Handy–Bessis bounds for the well x⁴ + 4x

A particle on the whole line has H = ½p² + V, with V = x⁴ + 4x and ħ = m = 1. Bound the lowest level, E₀.

Bounds, including derived ones, are rounded outwards (lower ones down, upper ones up). Widths come from the printed numbers.

The lowest state has no node, so μₜ = ∫xᵗψ dx are the moments of a positive measure. For a test function h, (H − E)h = R with
  R = −0.5h″ + (x⁴ + 4x − E)h.
At E = E₀, ∫Rψ dx = 0. Taking h = xᵗ gives
  μₜ₊₄ + 4μₜ₊₁ − Eμₜ − 0.5t(t − 1)μₜ₋₂ = 0
With μ₀ = 1, in terms of E, μ₁, μ₂ and μ₃,
  μ₄ = E − 4μ₁
  μ₅ = Eμ₁ − 4μ₂
  μ₆ = 1 + Eμ₂ − 4μ₃
  μ₇ = −4E + 19μ₁ + Eμ₃

Their Hankel matrix must be positive. For instance,
  μ₂μ₄ − μ₃² = Eμ₂ − 4μ₁μ₂ − μ₃² ≥ 0
  μ₄μ₆ − μ₅² = E − 4μ₁ + E²μ₂ − 4Eμ₃ − E²μ₁² + 4Eμ₁μ₂ + 16μ₁μ₃ − 16μ₂² ≥ 0
Where that fails, some h has R > 0, which the integral above forbids at E₀. At E = −2.4,
  h = x⁴ + 4x³ + 3x² − x + 3.4
  h″ = 12x² + 24x + 6
  R = x⁸ + 4x⁷ + 3x⁶ + 3x⁵ + 21.8x⁴ + 21.6x³ − 2.8x² − 0.8x + 5.16
R is positive, with minimum 0.36 at x ≈ −0.986. As h > 0 too, the local energy E + R/h exceeds E, and E₀ > −2.4 (Barta).
At E = −0.9,
  h = x⁸ − 10x⁶ + 6x⁵ + 40x⁴ − 30x³ − 40x² + 60x − 14
  h″ = 56x⁶ − 300x⁴ + 120x³ + 480x² − 180x − 80
  R = x¹² − 10x¹⁰ + 10x⁹ + 40.9x⁸ − 70x⁷ − 53x⁶ + 225.4x⁵ + 52x⁴ − 247x³ − 36x² + 88x + 27.4
R is positive, with minimum 0.87 at x ≈ −0.445. Here h changes sign at x ≈ −1.80 and 0.302. Kept only where h < 0, so that hR < 0, the test function is a trial state of energy below E, so E₀ < −0.9.
The table has the best bounds found as more moments are used, each with an exactly checked h. Diagonalization guides the search for E. The interval's width is relative to the first excitation energy, E₁ − E₀ ≈ 2.92.

moments up to | matrix size | E₀ | width | seconds
x⁴ | 3 | ≥ −3.1 | — | 0.02
x⁶ | 4 | ≥ −3.1 | — | 0.03
x⁸ | 5 | ≥ −2.1 | — | 0.03
x¹⁰ | 6 | [−1.9, −0.2] | 0.58 | 0.04
x¹² | 7 | [−1.67, −1.03] | 0.22 | 0.04
x¹⁴ | 8 | [−1.44, −1.13] | 0.11 | 0.05
x¹⁶ | 9 | [−1.44, −1.320] | 0.041 | 0.05
x²⁰ | 11 | [−1.364, −1.344] | 0.0068 | 0.09
x²⁴ | 13 | [−1.3548, −1.3520] | 9.6×10⁻⁴ | 0.1
x²⁸ | 15 | [−1.35420, −1.35380] | 1.4×10⁻⁴ | 0.1
x³² | 17 | [−1.354077, −1.354025] | 1.8×10⁻⁵ | 0.1
x⁴⁰ | 21 | [−1.35404163, −1.3540407] | 3.2×10⁻⁷ | 0.3

Any positive factor may multiply both the measure and the test function, which changes the recursion. With moments up to x¹⁶, and factors scaled to the diagonalized state's size:

factor | E₀ | width
exp(−0.1x²) | [−1.41, −1.324] | 0.029
exp(−0.3x²) | [−1.372, −1.327] | 0.015
exp(−0.7x²) | [−1.361, −1.345] | 0.0055

With the factor exp(−0.7x²),
  R = −0.5h″ + 1.4xh′ + (x⁴ − 0.98x² + 4x + 0.7 − E)h
  μₜ₊₄ − 0.98μₜ₊₂ + 4μₜ₊₁ + [0.7(2t + 1) − E]μₜ − 0.5t(t − 1)μₜ₋₂ = 0
At E = −1.4,
  h = x⁸ − 5x⁶ + 5x⁵ + 3x⁴ − 12x³ + 22x² − 22.3x + 10.9
  h′ = 8x⁷ − 30x⁵ + 25x⁴ + 12x³ − 36x² + 44x − 22.3
  h″ = 56x⁶ − 150x⁴ + 100x³ + 36x² − 72x + 44
  R = x¹² − 5.98x¹⁰ + 9x⁹ + 21.2x⁸ − 36.9x⁷ − 41.44x⁶ + 46.96x⁵ + 39.44x⁴ − 15.746x³ − 10.082x² + 1.55x + 0.89
R is positive, with minimum 0.082 at x ≈ −0.365. Also h > 0, so E₀ > −1.4.
At E = −0.8,
  h = x⁴ + x³ − x² + 1.5x − 0.35
  h′ = 4x³ + 3x² − 2x + 1.5
  h″ = 12x² + 6x − 2
  R = x⁸ + x⁷ − 1.98x⁶ + 4.52x⁵ + 11.73x⁴ + 0.23x³ − 3.957x² − 0.05x + 0.475
R is positive, with minimum 0.039 at x ≈ −0.504. Here h changes sign at x ≈ −1.95 and 0.264, so E₀ < −0.8.

moments up to | E₀ with this factor | width | seconds
x⁴ | ≥ −3.5 | — | 0.02
x⁶ | [−2.0, 1.9] | 1.3 | 0.02
x⁸ | [−2.0, −0.94] | 0.36 | 0.03
x¹⁰ | [−1.55, −1.09] | 0.16 | 0.03
x¹² | [−1.392, −1.24] | 0.052 | 0.04
x¹⁴ | [−1.389, −1.343] | 0.016 | 0.05
x¹⁶ | [−1.361, −1.345] | 0.0055 | 0.05
x²⁰ | [−1.3551, −1.35375] | 4.6×10⁻⁴ | 0.09
x²⁴ | [−1.354089, −1.35396] | 4.4×10⁻⁵ | 0.1
x²⁸ | [−1.3540443, −1.354033] | 3.9×10⁻⁶ | 0.2
x³² | [−1.3540420, −1.35404103] | 3.3×10⁻⁷ | 0.2
x⁴⁰ | [−1.35404129, −1.35404127] | 6.8×10⁻⁹ | 0.3

Perturbation theory about the oscillator 0.98x², whose lowest state is exp(−0.7x²), multiplies that state by 1 + h₁ + h₂ + …, with
  h₁ = (−2800x − 32x² − 175x⁴)/980
  h₂ = (6768000x + 24631710x² + 3337600x³ + 519822x⁴ + 2940000x⁵ + 208600x⁶ + 91875x⁸)/5762400
Its partial sums, of the terms as rounded, compare with the best bounds on E₀ as follows.

order | energy term | sum | (sum − nearer bound)/(E₁ − E₀)
0 and 1 | 359/490 ≈ 0.73 | 0.73 | 0.71
2 | ≈ −4.27 | −3.54 | −0.75
3 | ≈ 5.37 | 1.83 | 1.1
4 | ≈ −17.48 | −15.65 | −4.9
5 | ≈ 94.83 | 79.18 | 28

Let E* be the lowest level for V = x⁴ + 2x. With test functions exp(−0.7x²) h,
  R = −0.5h″ + 1.4xh′ + (x⁴ − 0.98x² + 2x + 0.7 − E)h
  μₜ₊₄ − 0.98μₜ₊₂ + 2μₜ₊₁ + [0.7(2t + 1) − E]μₜ − 0.5t(t − 1)μₜ₋₂ = 0
  μ₄ = −0.7 + E − 2μ₁ + 0.98μ₂
  μ₅ = −2.1μ₁ + Eμ₁ − 2μ₂ + 0.98μ₃
  μ₆ = (785 + 2450E − 4900μ₁ − 6349μ₂ + 2500Eμ₂ − 5000μ₃)/2500
At E = −0.1,
  h = x⁶ + 2x⁵ − 4x⁴ + 10x² − 16x + 14
  h′ = 6x⁵ + 10x⁴ − 16x³ + 20x − 16
  h″ = 30x⁴ + 40x³ − 48x² + 20
  R = x¹⁰ + 2x⁹ − 4.98x⁸ + 0.04x⁷ + 27.12x⁶ − 8.4x⁵ − 36.4x⁴ + 15.68x³ + 14.28x² − 7.2x + 1.2
R is positive, with minimum 0.10 at x ≈ −1.00. Also h > 0, so E* > −0.1.
At E = 0.3,
  h = x⁴ − 1.3x² + 3x − 2.1
  h′ = 4x³ − 2.6x + 3
  h″ = 12x² − 2.6
  R = x⁸ − 2.28x⁶ + 5x⁵ + 5.174x⁴ − 5.54x³ − 2.102x² + 1.2x + 0.46
R is positive, with minimum 0.066 at x ≈ −0.369. Here h changes sign at x ≈ −1.87 and 0.840, so E* < 0.3.
Moments up to x⁴⁰ put E* in [0.06818752, 0.06818753], and E* − E₀ in [1.42222879, 1.42222882].